Band bottom of a hexagonal array of quantum dots with space group P3̄m1

A particle in the infinite continuum has H = −∇²/(4π²) + V. The cell is spanned by two unit vectors 120° apart and a perpendicular one of length 1. With centres in fractional coordinates, V = −2.5 in balls of radius 0.27 centred at (1/3, 2/3, 1/3) and (2/3, 1/3, 2/3); and V = 0 elsewhere. Bound its least energy E₀.

Bounds are rounded outwards (lower ones down, upper ones up), and each term in a sum's upper bound is rounded up. Percentage widths come from the printed numbers.

The balls fill f = 2×(4π/3)×0.27³/(√3/2) ≈ 0.190405 of the cell. So ⟨V⟩ ≈ −0.47601, its variance is σ² ≈ 0.9634, and −2.5 ≤ E₀ ≤ −0.476. Wave vectors are listed in the reciprocal basis, so exp(2πi G·r) is periodic for integers G = (h, j, l), and |G|² = (4/3)[h² + hj + j² + 0.75l²]. The ground state is periodic, and every wave but the constant has kinetic energy t = |G|² ≥ 1. Temple's bound fails, since 1 − 2.5 doesn't exceed ⟨V⟩. Capping all those t at 1 lowers H to 1 + V minus the projector on the constant. So E is a lower bound if 1 + V − E is positive, with harmonic mean at least 1. At E = −1.77 that mean is 1/(0.190405/0.27 + 0.809595/2.77) ≈ 1.0025.

The Fourier coefficients are V(G) = V f F S, where F = 3(sin x − x cos x)/x³ at x = 2π|G| × radius, and S is the mean of exp(−2πi G·r) over the centres. Let w sum |V(G)|² over a set of equivalent G, so that by Parseval the w total σ². Off the constant, H ≥ t − 2.5, so by the Schur complement any E below −1.5 with Σ w/(t − 2.5 − E) ≤ ⟨V⟩ − E is a lower bound. Try E = −1.628, with F and w calculated from unrounded values:

G | count | t | x | F | S | w | w/(t − 0.872) ≤
(0, 0, 1) | 2 | 1 | 1.70 | 0.740 | −0.5 | 0.062083 | 0.4851
(1, 0, 0) | 6 | 4/3 | 1.96 | 0.665 | −0.5 | 0.1504 | 0.3261
(1, 0, 1) | 6 | 7/3 | 2.59 | 0.471 | −0.5 | 0.07538 | 0.0516
(0, 1, 1) | 6 | 7/3 | 2.59 | 0.471 | 1 | 0.3015 | 0.2064
(1, 1, 0) | 6 | 4 | 3.39 | 0.233 | 1 | 0.07401 | 0.0237
(0, 0, 2) | 2 | 4 | 3.39 | 0.233 | −0.5 | 0.00617 | 0.0020
(1, 1, 1) | 12 | 5 | 3.79 | 0.132 | −0.5 | 0.0119 | 0.0029
(2, 0, 0) | 6 | 16/3 | 3.92 | 0.105 | −0.5 | 0.00371 | 0.0009
(1, 0, 2) | 6 | 16/3 | 3.92 | 0.105 | 1 | 0.0149 | 0.0034
(0, 1, 2) | 6 | 16/3 | 3.92 | 0.105 | −0.5 | 0.00371 | 0.0009

The remaining 0.2596, or 27% of σ², has t ≥ 19/3 and adds at most 0.0476. The total, 1.1506, is under ⟨V⟩ − E ≥ 1.1519, so E₀ ≥ −1.628, which beats −1.77.

In real space, cut out a ball of radius 0.333 around each dot, with a free (Neumann) wall, which can only lower the energy. These don't overlap, and H ≥ 0 between them. At E = −1.529 the radial solution sin(qr)/r has q ≈ 6.191, no node, and u′/u ≈ −4.33 at r = 0.27. The outer solution, with decay rate 7.769 and no slope at the wall, has the lower value −4.34 there. Joined, they make a positive u with Hu ≥ Eu, so E₀ ≥ −1.529, which is better than −1.628.

Now keep all waves below t = Λ, and write [g] for a function's matrix in them. Schur's bound subtracts ([V²] − [V]²)/(Λ − 2.5 − E) from [V]. Capping the kinetic energy at Λ replaces [V] by [1/(Λ + V − E)]⁻¹ − Λ + E, since a positive g is at least [1/g]⁻¹. Either way, E is a lower bound if t plus that matrix has no eigenvalue below E.

waves | Λ | Ritz (upper) | Schur | capped | width/(⟨V⟩ − E₀) | time
1 | 1 | −0.47 | −2.10 | −1.77 | 233% | 3 ms
21 | 4 | −0.90 | −1.27 | −1.13 | 41% | 3 ms
59 | 19/3 | −1.014 | −1.098 | −1.081 | 12% | 7 ms
145 | 12 | −1.023 | −1.056 | −1.052 | 5.2% | 22 ms
405 | 25 | −1.0317 | −1.0408 | −1.0404 | 1.6% | 0.2 s
1057 | 44 | −1.0336 | −1.0374 | −1.0373 | 0.66% | 2.6 s

So −1.0373 ≤ E₀ ≤ −1.0336. The table's percentages take ⟨V⟩ − E₀ as 0.55759. From 145 waves on, the width falls about as Λ^−1.6. The Ritz state has kinetic energy 0.61, and 66% of its weight in the balls, which fill 19%.

Second-order perturbation theory has Σw/t ≈ 0.0621 + 0.1128 + 0.0323 + 0.1292 + 0.0185 + 0.0015 + 0.0024 + 0.0007 + 0.0028 + 0.0007, plus at most 0.0410. Its energy, in [−0.881, −0.839], is provably too high.

At other strengths:

V scaled by | ⟨V⟩ | capped, one wave | E₀ from 405 waves
−1 | 0.476 | 0.141 | [0.2543, 0.2573]
0.25 | −0.119 | −0.206 | [−0.1464, −0.1459]
1 | −0.476 | −1.770 | [−1.0404, −1.0317]
4 | −1.904 | −9.207 | [−7.655, −7.597]